Order of two Bloch levels at Γ in a monoclinic lattice with space group P2₁/c

A particle in the infinite continuum has H = −∇² + V, with

V = −0.3 C₁ + 0.3 C₂ − 0.3 C₃
C₁ = cos x
C₂ = sin x sin y
C₃ = cos(x − z) cos y

The coordinates are the phases bᵢ·r of the cell's reciprocal basis, so ∇² = ∂x² + 0.5∂x∂z + 1.25∂y² + 1.5∂z², with energies in units of ħ²b₁²/2m. Reciprocal vectors G = (h, j, l) have integer entries, and |G|² = h² + 0.5hl + 1.25j² + 1.5l².

At Bloch vector k = (0, 0, 0), sector A is even under (x, y, z) → (−x, y + π, −z + π) and (x, −y + π, z + π). Sector B is odd under (−x, −y, −z) and (−x, y + π, −z + π). Bound their lowest levels, E_A and E_B, and Δ = E_B − E_A.

Bounds are rounded outwards (lower ones down, upper ones up). Percentages and bounds on Δ come from the printed numbers.

Term by term V ≥ −(0.3×1 + 0.3×1 + 0.3×1) = −0.9, and subdividing the cell proves V ≥ v = −0.601.

Sector A has symmetrized waves of kinetic energy 0, 1, 2.25, …, of which eight are needed.

function | kinetic energy t | mean square
f₁ = 1 | 0 | 1
f₂ = cos x | 1 | 1/2
f₃ = sin x sin y | 2.25 | 1/4
f₄ = cos y cos z | 2.75 | 1/4
f₅ = cos(x − z) cos y | 3.25 | 1/4
f₆ = cos 2x | 4 | 1/2
f₇ = sin 2x sin y | 5.25 | 1/4
f₈ = cos(2x − z) cos y | 5.75 | 1/4

C₁f₁ = f₂
C₂f₁ = f₃
C₃f₁ = f₅
Vf₁ = −0.3 f₂ + 0.3 f₃ − 0.3 f₅
C₁f₂ = (1/2) f₁ + (1/2) f₆
C₂f₂ = (1/2) f₇
C₃f₂ = (1/2) f₄ + (1/2) f₈
Vf₂ = −0.15 f₁ − 0.15 f₄ − 0.15 f₆ + 0.15 f₇ − 0.15 f₈

So f₁ has energy θ = 0, and squared couplings (after normalization) w₂ = 0.3²/2 = 0.045, w₃ = 0.3²/4 = 0.0225 and w₅ = 0.3²/4 = 0.0225. Orthogonal to f₁ and f₂, H ≥ t + v ≥ 2.25 − 0.601 = 1.649. So E = −0.065 is a lower bound if the Schur complement of H − E on f₁ and f₂ is nonnegative. Each other function lowers that by at most the product of its couplings over t + v − E, which leaves [[a, b], [b, c]], with
a = 0.065 − 0.0225/1.714 − 0.0225/2.714 ≥ 0.0435
c = 0.5325 − 0.005625/2.214 − 0.01125/3.464 − 0.005625/4.714 − 0.005625/5.214 ≥ 0.5244
b = −0.15
As a > 0 and ac ≥ b², E_A ≥ −0.065. From above, f₁ + u f₂ has energy (−0.3 u + 0.5 u²)/(1 + 0.5 u²), and u = 0.29 gives E_A ≤ −0.043.

Sector B starts at t = 1, 1.25, 2.25, …, of which nine are needed.

function | t | mean square
g₁ = sin x | 1 | 1/2
g₂ = sin y | 1.25 | 1/2
g₃ = cos x sin y | 2.25 | 1/4
g₄ = cos y sin z | 2.75 | 1/4
g₅ = sin 2x | 4 | 1/2
g₆ = cos 2x sin y | 5.25 | 1/4
g₇ = sin(2x − z) cos y | 5.75 | 1/4
g₈ = sin x cos 2y | 6 | 1/4
g₉ = cos(x − z) sin 2y | 7 | 1/4

C₁g₁ = (1/2) g₅
C₂g₁ = (1/2) g₂ − (1/2) g₆
C₃g₁ = (1/2) g₄ + (1/2) g₇
Vg₁ = 0.15 g₂ − 0.15 g₄ − 0.15 g₅ − 0.15 g₆ − 0.15 g₇
C₁g₂ = g₃
C₂g₂ = (1/2) g₁ − (1/2) g₈
C₃g₂ = (1/2) g₉
Vg₂ = 0.15 g₁ − 0.3 g₃ − 0.15 g₈ − 0.15 g₉

Here θ = 1, and w₂ = 0.15² = 0.0225, w₄ = 0.15²/2 = 0.01125, w₅ = 0.15² = 0.0225, w₆ = 0.15²/2 = 0.01125 and w₇ = 0.15²/2 = 0.01125. Keeping g₁ and g₂, with E = 0.898 below 2.25 − 0.601:
a = 0.102 − 0.01125/1.251 − 0.0225/2.501 − 0.01125/3.751 − 0.01125/4.251 ≥ 0.0783
c = 0.352 − 0.045/0.751 − 0.01125/4.501 − 0.01125/5.501 ≥ 0.2875
b = 0.15
As a > 0 and ac ≥ b², E_B ≥ 0.898. From above, g₁ + u g₂ has energy (1 + 0.3 u + 1.25 u²)/(1 + u²), and u = −0.47 gives E_B ≤ 0.930.

So far 0.941 ≤ Δ ≤ 0.995, which already puts A lower. Now let P project on a sector's n functions of least kinetic energy, listed above or not. Ritz's upper bound ignores the rest. Schur's lower bound keeps the couplings to them, but lowers V to −0.601 among them. Aronszajn's lowers W = V + 0.601 ≥ 0 to WP(PWP)⁻¹PW, and also bounds the second level, which Temple's inequality needs.

sector | n | Ritz (upper) | Schur | Aronszajn | Temple | (upper − best lower)/splitting | time
A | 1 | 0.000 | −0.110 | −0.095 | −0.167 | 9.8% | 4 ms
A | 3 | −0.0525 | −0.0612 | −0.0610 | −0.0750 | 0.88% | 5 ms
A | 7 | −0.05943 | −0.05981 | −0.05980 | −0.06118 | 0.038% | 5 ms
A | 17 | −0.059752 | −0.059768 | −0.059768 | −0.059874 | 0.0017% | 5 ms
B | 1 | 1.00 | 0.59 | 0.62 | −1.27 | 39% | 5 ms
B | 3 | 0.924 | 0.903 | 0.903 | 0.782 | 2.2% | 4 ms
B | 7 | 0.9118 | 0.9069 | 0.9069 | 0.8552 | 0.51% | 5 ms
B | 16 | 0.907513 | 0.907476 | 0.907477 | 0.906712 | 0.0037% | 6 ms
B | 37 | 0.9074804 | 0.9074792 | 0.9074793 | 0.9074411 | 0.00011% | 8 ms

Hence 0.9672313 ≤ Δ ≤ 0.9672484, and A is lower. Among all the levels at this k (uncertified), E_A is band 1 and E_B is band 2.

First-order perturbation theory gives Δ = 1. Second order gives 0 − 0.045/1 − 0.0225/2.25 − 0.0225/3.25 ≈ −0.0619 for A, which is provably too low, by about 0.22% of |Δ|. For B it gives 1 − 0.0225/0.25 − 0.01125/1.75 − 0.0225/3 − 0.01125/4.25 − 0.01125/4.75 ≈ 0.8911, which is provably too low, by about 1.7% of |Δ|.

Against E_A ≈ −0.0597666 (from a more precise calculation), at n = 7 the Ritz value, −0.0594340, is 0.0003326 too high and the Schur bound, −0.0598061, is 0.0000395 too low. The omitted part of the state has mean kinetic energy 5.6 and mean potential −0.01 (uncertified), where the bound assumes −0.601. Giving every omitted function the least of their kinetic energies, 5, makes the Schur bound −0.0598601, which multiplies its error by 2.4. Using the floor −0.9 instead makes the Schur bound −0.0598299, which multiplies its error by 1.6.